A relativistic kinetic energy with a linear-plus-cubic potential in three dimensions

(a) A particle in three dimensions has H = √(p² + M²) + V with M = 1 and V = r³ + r/4 (ħ = c = 1). Enclose its lowest energy E₀.
(b) As in (a), with V = r³ + 2r.
(c) As in (a), with V = r³ + 4r.

Bounds are rounded outwards (lower ones down, upper ones up), and Kato's constant is rounded down. Gaps and percentages come from the rounded numbers as printed.

(a) As e^(−t|p|) preserves positivity, Barta's |p| ≥ (|p|φ)/φ holds for φ > 0. On the Poisson kernel b(b² + r²)^(−2), and on its integral over b, |p| acts as −∂/∂b. By Cauchy–Schwarz, √(p² + M²) ≥ k|p| + M√(1 − k²) for 0 ≤ k ≤ 1.

Kato's inequality has the constant 2/π > 5/8 here, so |p| ≥ (5/8)/r. With k = 4/5 and U = V + (4/5)((5/8)/r),
  r(U − 7/6) = r⁴ + r²/4 − 7r/6 + 1/2 = (r² − 3/8)² + (r − 7/12)² + 11/576 ≥ 0
so E₀ ≥ 7/6 + 3/5 = 53/30 > 1.76.

φ = (1/4 + r²)^(−1) gives |p| ≥ 1/(1/4 + r²). With k = 4/5 and U = V + (4/5)(1/(1/4 + r²)),
  (4r² + 1)(U − 63/40) = 4r⁵ + 2r³ − 63r²/10 + r/4 + 13/8 = r(r − 3/4)²(4r² + 6r + 35/4) + (69/20)(r − 65/96)² + 533/12288 ≥ 0
so E₀ ≥ 63/40 + 3/5 = 87/40 > 2.17.

φ = (36/25 + r²)^(−2) gives |p| ≥ (18/5 − 5r²/6)/(36/25 + r²). With k = 4/5 and U = V + (4/5)((18/5 − 5r²/6)/(36/25 + r²)),
  (25r² + 36)(U − 9/5) = 25r⁵ + 169r³/4 − 185r²/3 + 9r + 36/5 = (r − 2/3)²(25r³ + 627r²/20 + 1377r/20 + 81/5) + 119r⁴/60 + 184r³/45 ≥ 0
so E₀ ≥ 9/5 + 3/5 = 12/5 = 2.4.

Upper bound. The state ψ = e^(−a²r²/2) has ⟨H⟩ ≤ √(3a²/2 + 1) + 4/(√π·a³) + 1/(2√π·a), by concavity of the root. That is least near a = 1.62, and a = 5/3 gives E₀ ≤ √186/6 + 108/(125√π) + 3/(10√π) < 2.93.

So 2.40 ≤ E₀ ≤ 2.93, a gap of 29% of the height above M + min V (1.82). Numerically (uncertified) E₀ ≈ 2.822. On the same scale the lower bounds 1.76, 2.17 and 2.40 miss it by 58%, 36% and 23%, and the upper by 5.9%.

(b) Kato's inequality has the constant 2/π > 5/8 here, so |p| ≥ (5/8)/r. With k = 4/5 and U = V + (4/5)((5/8)/r),
  r(U − 2) = r⁴ + 2r² − 2r + 1/2 = 2(r − 1/2)² + r⁴ ≥ 0
so E₀ ≥ 2 + 3/5 = 13/5 = 2.6.

φ = (9/25 + r²)^(−1) gives |p| ≥ (6/5)/(9/25 + r²). With k = 12/13 and U = V + (12/13)((6/5)/(9/25 + r²)),
  (25r² + 9)(U − 73/25) = 25r⁵ + 59r³ − 73r² + 18r + 459/325 = r(r − 11/20)²(25r² + 55r/2 + 1307/16) + (683/80)(r − 2/5)² + 153r/1280 + 301/6500 ≥ 0
so E₀ ≥ 73/25 + 5/13 = 1074/325 > 3.30.

φ = (16/25 + r²)^(−2) gives |p| ≥ (12/5 − 5r²/4)/(16/25 + r²). With k = 12/13 and U = V + (12/13)((12/5 − 5r²/4)/(16/25 + r²)),
  (25r² + 16)(U − 5593/1755) = 25r⁵ + 66r³ − 2930r²/27 + 32r + 7712/1755 = (r − 2/3)²(25r³ + 100r²/3 + 298r/3 + 82/9) + 1816/5265 ≥ 0
so E₀ ≥ 5593/1755 + 5/13 = 6268/1755 > 3.57.

Upper bound. The state ψ = e^(−a²r²/2) has ⟨H⟩ ≤ √(3a²/2 + 1) + 4/(√π·a³) + 4/(√π·a), by concavity of the root. That is least near a = 1.91, and a = 2 gives E₀ ≤ √7 + 1/(2√π) + 2/√π = 5/(2√π) + √7 < 4.06.

So 3.57 ≤ E₀ ≤ 4.06, a gap of 17% of the height above M + min V (2.91). Numerically (uncertified) E₀ ≈ 3.906. On the same scale the lower bounds 2.60, 3.30 and 3.57 miss it by 45%, 21% and 12%, and the upper by 5.3%.

(c) Kato's inequality has the constant 2/π > 5/8 here, so |p| ≥ (5/8)/r. With k = 12/13 and U = V + (12/13)((5/8)/r),
  r(U − 3) = r⁴ + 4r² − 3r + 15/26 = (39/10)(r − 5/13)² + r⁴ + r²/10 ≥ 0
so E₀ ≥ 3 + 5/13 = 44/13 > 3.38.

φ = (9/64 + r²)^(−1) gives |p| ≥ (3/4)/(9/64 + r²). With k = 12/13 and U = V + (12/13)((3/4)/(9/64 + r²)),
  (64r² + 9)(U − 97/25) = 64r⁵ + 265r³ − 6208r²/25 + 36r + 3051/325 = (r − 1/2)²(64r³ + 64r² + 313r + 417/25) + 32(r − 2/5)² + 3r/100 + 127/1300 ≥ 0
so E₀ ≥ 97/25 + 5/13 = 1386/325 > 4.26.

Upper bound. The state ψ = e^(−a²r²/2) has ⟨H⟩ ≤ √(3a²/2 + 1) + 4/(√π·a³) + 8/(√π·a), by concavity of the root. That is least near a = 2.25, and a = 5/2 gives E₀ ≤ √166/4 + 32/(125√π) + 16/(5√π) < 5.18.

So 4.26 ≤ E₀ ≤ 5.18, a gap of 23% of the height above M + min V (3.94). Numerically (uncertified) E₀ ≈ 4.938. On the same scale the lower bounds 3.38 and 4.26 miss it by 40% and 17%, and the upper by 6.1%.